Casimir inequalities for the spin-½ Heisenberg tetramerized chain

Each cell n ∈ ℤ has spins aₙ, bₙ, cₙ and dₙ of length ½ (ħ = 1), and

H = Σₙ [−2 (aₙ·bₙ + bₙ·cₙ + cₙ·dₙ) + 3 dₙ·aₙ₊₁].

Bound the ground-state energy per cell, e, in exact rationals by adding angular momenta.

Bounds and percentage ranges are rounded outwards (lower ends down, upper ends up). The gap and percentages come from the printed bounds.

Averaged over n, let x = ⟨aₙ·bₙ + cₙ·dₙ⟩/2, y = ⟨bₙ·cₙ⟩ and z = ⟨dₙ·aₙ₊₁⟩, so that e = −4x − 2y + 3z. A block here is two groups of spins, with one coupling inside each and one between them. The pairs in a group of total length A add up to [A(A + 1) − Σs(s + 1)]/2, and groups of lengths A ≥ B have a scalar product in [−B(A + 1), AB]. A block's lowest level, averaged over its images under the lattice's symmetries, is a linear inequality on the means, and a linear program combines these.

Single bonds give x ≤ 1/4, y ≤ 1/4 and z ≥ −3/4, so e ≥ −1 − 1/2 − 9/4 = −15/4 = −3.75. Such blocks of three, four, five or six gain nothing in x, y and z alone.

All two-group blocks of up to six among seven consecutive spins (ordered a₁, b₁, c₁, d₁, a₂, …), with 15 unknowns, stay at −15/4.

From above, take products of blocks in which two groups at full length are coupled to their least total spin. The projection theorem gives the moments, and a bond between blocks has their product. Periods of 1 and 2 cells were searched.
- Single spins, repeated every two cells: point a₁, b₁, c₁, d₁ up and a₂, b₂, c₂, d₂ down. Then x = 1/4, y = 1/4 and z = −1/4, so e ≤ −9/4 = −2.25.
- Pairs, repeated every cell: couple d₁ with a₂ to a singlet, so that ⟨d₁·a₂⟩ = −3/4; point b₁, c₁ up. Then x = 0, y = 1/4 and z = −3/4, so e ≤ −11/4 = −2.75.
- Up to five spins: nothing lower was found.

Numerically, locally translation-invariant density matrices on 11 spins certify e ≥ −3.1932 (1 s for the best cluster tried), and a matrix-product state of bond dimension 32 certifies e ≤ −3.1864 (1 s). The gap between the rational bounds −15/4 and −11/4 is 1.00, about 31% of |e| ≈ 3.1864. By the numerical bounds, the rational lower bound's own error is 55 to 57% of that gap.

The matrix-product state has x = 0.1765, y = 0.2398 and z = −0.6670 (uncertified). Its excess over −15/4 is the sum of each inequality's slack times its multiplier:

inequality | slack | multiplier | product
x ≤ 1/4 | 0.0735 | 4 | 0.2940
y ≤ 1/4 | 0.0102 | 2 | 0.0204
z ≥ −3/4 | 0.0830 | 3 | 0.2490

These products, from the rounded means, add up to 0.5634.